Particular solutions in a convex quadrilateral

The vertices are A(0, 0), B(3, 2), C(2, 2) and D(0, 1), anticlockwise. Enclose the lowest eigenvalues of the continuum −∇² with hard walls.

Bounds are rounded outwards (lower ones down, upper ones up), and the relative error ε is rounded up.

In polar coordinates about a corner, with θ = 0 on the next side and continuous across the polygon, write [ν] = J_ν(4.5r) sin νθ. If ν is a multiple of 180°/angle, this vanishes on both adjacent sides. The sum u of the terms below solves −∇²u = 4.5²u exactly, and is fitted to be small on the walls. Every fit starts from an accurate finite-element estimate of the level.

corner | angle | terms | r, θ at (0.8, 1) | value there
A | 56.31° | −0.01[3.197] − 0.01[6.393] | 1.281, 17.7° | −0.0036
B | 33.69° | none | 2.417, 24.4° | 0
C | 153.43° | 0.12[1.173] + 0.05[2.346] − 0.02[3.519] + 0.06[4.693] − 0.04[5.866] − 0.01[7.039] | 1.562, 13.2° | −0.0096
D | 116.57° | 1.72[1.544] − 1.24[3.088] + 1.45[4.633] − 0.3[6.177] + 0.44[7.721] | 0.8000, 90.0° | 1.0138

side | u at its midpoint, corner by corner | proved bound on its size along the side
AB | −0.0151 + 0.0215 = 0.0064 | 0.0080
BC | 0.0002 − 0.0030 = −0.0028 | 0.0055
CD | 0.00071 | 0.0015
DA | −0.00073 | 0.0016

On the disc of radius 0.35 about (0.8, 1), the angular mean of u is 1.001 J₀(4.5r), whose square integrates to 1.001²π×0.35²(J₀² + J₁²), with J₀ = 0.470 and J₁ = 0.567 at the rim. So ‖u‖ ≥ 0.457. Then ε = (wall maximum)√area/‖u‖ ≤ 0.0080√2/0.457 ≤ 0.025, and Moler–Payne puts a level between 4.5²/(1 ± ε), in [19.7, 20.8]. It is λ₁, since finite elements prove λ₂ ≥ 26.8. Longer sums, with the wavenumber refitted, give:

terms | relative error ε | lower | upper | time
16 | 0.012 | 20.04 | 20.54 | 0.2 s
24 | 0.0024 | 20.238 | 20.336 | 0.2 s
32 | 0.00016 | 20.2838 | 20.2904 | 0.3 s
40 | 2.4×10⁻⁵ | 20.28664 | 20.28763 | 0.4 s
48 | 1.6×10⁻⁵ | 20.28681 | 20.28747 | 0.4 s

With one corner left out and all 32 terms placed at the others, ε is 0.031 without D (ν = 1.544), 0.0044 without C (ν = 1.173), 5.9×10⁻⁵ without B (ν = 5.343) and 5.6×10⁻⁵ without A (ν = 3.197).

Higher levels are enclosed in the same way, and numbered by finite-element bounds on their neighbours.

level | the one before ≤ | the next ≥ | ε, 48 terms | enclosure
2 | 20.3 | 34.1 | 0.00015 | 27.0693 to 27.0775
3 | 27.1 | 43.0 | 0.00041 | 34.438 to 34.468
4 | 34.5 | 53.9 | 0.0018 | 43.52 to 43.69